Weighted Anderson clusters for the spin-1 Heisenberg J₁–J₂ chain with three-site exchange

Each site n ∈ ℤ has a spin Sₙ of length 1 (ħ = 1), and

H = Σₙ [Sₙ·Sₙ₊₁ + Sₙ·Sₙ₊₂ − 0.1 {Sₙ·Sₙ₊₁, Sₙ₊₁·Sₙ₊₂}],

where braces are an anticommutator. Bound the ground-state energy per site, e, by sharing each coupling among its copies in a finite cluster, equally and then optimally.

Gaps come from the printed, rounded bounds.

If the translates of K add up to H, then e is at least K's lowest level. All bounds are verified and rounded outwards. On S₁S₂S₃, equal shares give

K = (1/2) (S₁·S₂ + S₂·S₃) + S₁·S₃ − (1/10) {S₁·S₂, S₂·S₃}.

The sectors of K begin at −2.2 for total spin 0 (1 multiplet), −1.758 for 1 (3), −0.4 for 2 (2) and 1.8 for 3 (1). So e ≥ −2.2.

On S₁…S₄, equal shares give

K = (1/3) (S₁·S₂ + S₂·S₃ + S₃·S₄) + (1/2) (S₁·S₃ + S₂·S₄) − (1/20) ({S₁·S₂, S₂·S₃} + {S₂·S₃, S₃·S₄}).

For total spin 0, with S₁ + S₂ of length 0, 1 or 2, the matrix is [[−4/3, −11√3/45, 0], [−11√3/45, −43/30, −√15/9], [0, −√15/9, −31/30]]. The sectors of K begin at −(39 + 2√91)/30 ≈ −1.936 for total spin 0 (3 multiplets), −1.735 for 1 (6), −0.809 for 2 (6), 1/3 for 3 (3) and 1.8 for 4 (1). So e ≥ −1.936.

The lowest multiplet has ⟨S₁·S₂⟩ = −1.02, ⟨S₂·S₃⟩ = 0.81 and ⟨S₃·S₄⟩ = −1.02. To first order, moving part of a positive coupling to a copy with a higher mean raises the level. Optimizing and rounding gives

K = 0.28 S₁·S₂ + 0.44 S₂·S₃ + 0.28 S₃·S₄ + 0.5 S₁·S₃ + 0.5 S₂·S₄ − 0.05 {S₁·S₂, S₂·S₃} − 0.05 {S₂·S₃, S₃·S₄}.

For total spin 0, with S₁ + S₂ of length 0, 1 or 2, the matrix is [[−28/25, −13√3/75, 0], [−13√3/75, −69/50, −7√15/75], [0, −7√15/75, −13/10]]. The sectors of K begin at −(65 + 14√3)/50 ≈ −1.785 for total spin 0, −1.774 for 1, −0.892 for 2, 0.375 for 3 and 1.8 for 4. So e ≥ −1.785. This cluster's −1.778 in the table below uses the shares before rounding.

Matrix-product states of bond dimension χ give e ≤ −1.303 (χ = 2), −1.381 (χ = 4), −1.479 (χ = 8), −1.503 (χ = 16), −1.505 (χ = 32) and −1.506 (χ = 48). The table has each cluster's lower bound with equal shares, that level's total spin, and the bound with optimized shares. A gap is the distance to −1.506 as a fraction of |e| ≈ 1.506.

cluster | states | equal shares | total spin | gap | optimized | gap | time
S₁S₂S₃ | 27 | −2.2 | 0 | 46% | −2.2 | 46% | 0.01 s
S₁…S₄ | 81 | −1.936 | 0 | 29% | −1.778 | 18% | 0.01 s
S₁…S₅ | 243 | −1.749 | 0 | 16% | −1.615 | 7.2% | 0.05 s
S₁…S₆ | 729 | −1.736 | 0 | 15% | −1.599 | 6.2% | 0.1 s
S₁…S₇ | 2187 | −1.666 | 0 | 11% | −1.576 | 4.6% | 0.4 s
S₁…S₈ | 6561 | −1.621 | 0 | 7.6% | −1.549 | 2.9% | 1 s
S₁…S₉ | 19683 | −1.625 | 0 | 7.9% | −1.537 | 2.1% | 3 s

So −1.537 ≤ e ≤ −1.506. The lower bound comes from the row S₁…S₉, by a separate certificate that is not printed. Optimized, S₁…S₅ already beats the −1.621 of eight spins with equal shares. On S₁…S₇ optimizing gains 0.090. With the rest kept equal, reweighting Sₙ·Sₙ₊₁ and Sₙ·Sₙ₊₂ alone recovers 92% of the unrounded gain; {Sₙ·Sₙ₊₁, Sₙ₊₁·Sₙ₊₂} alone, 27% (separate gains need not add up).

On S₁…S₉, the rounded shares below, listed from left to right, prove e ≥ −1.541. This cluster's −1.537 in the table above uses the shares before rounding. At the optimum, some state of the lowest level gives all copies of a term one mean. The means are uncertified.

term | copies' means at equal shares | new shares | common mean at the optimum | trial state
Sₙ·Sₙ₊₁ | −1.20, −0.44, −0.48, −0.60, −0.60, −0.48, −0.44, −1.20 | 0.03, 0.11, 0.17, 0.19, 0.19, 0.17, 0.11, 0.03 | −0.694 | −0.778
Sₙ·Sₙ₊₂ | −0.79, −1.05, −0.94, −0.86, −0.94, −1.05, −0.79 | 0.08, 0.12, 0.2, 0.2, 0.2, 0.12, 0.08 | −0.761 | −0.598
{Sₙ·Sₙ₊₁, Sₙ₊₁·Sₙ₊₂} | 0.65, 0.19, 0.05, 0.15, 0.05, 0.19, 0.65 | 0, −0.02, −0.02, −0.02, −0.02, −0.02, 0 | 0.820 | 1.305

Periodic rings have the uncertified energies per site −1.4547 for 8 sites (above [−1.537, −1.506]), −1.5183 for 9 (inside) and −1.5341 for 10 (inside).

With coupling J on {Sₙ·Sₙ₊₁, Sₙ₊₁·Sₙ₊₂}, the cluster S₁…S₄ has these rounded best shares. The upper bounds use χ ≤ 16.

J | equal-share bound | shares of Sₙ·Sₙ₊₁ | Sₙ·Sₙ₊₂ | {Sₙ·Sₙ₊₁, Sₙ₊₁·Sₙ₊₂} | e ≥ | e ≤
−0.05 | −2.073 | 0.25, 0.5, 0.25 | 0.5, 0.5 | −0.025, −0.025 | −1.872 | −1.464
−0.15 | −1.816 | 0.334, 0.332, 0.334 | 0.5, 0.5 | −0.075, −0.075 | −1.816 | −1.596
−0.2 | −1.917 | 0.39, 0.22, 0.39 | 0.5, 0.5 | −0.1, −0.1 | −367/192 | −1.723
−0.3 | −2.161 | 0.2, 0.6, 0.2 | 0.5, 0.5 | −0.15, −0.15 | −2.156 | −2.022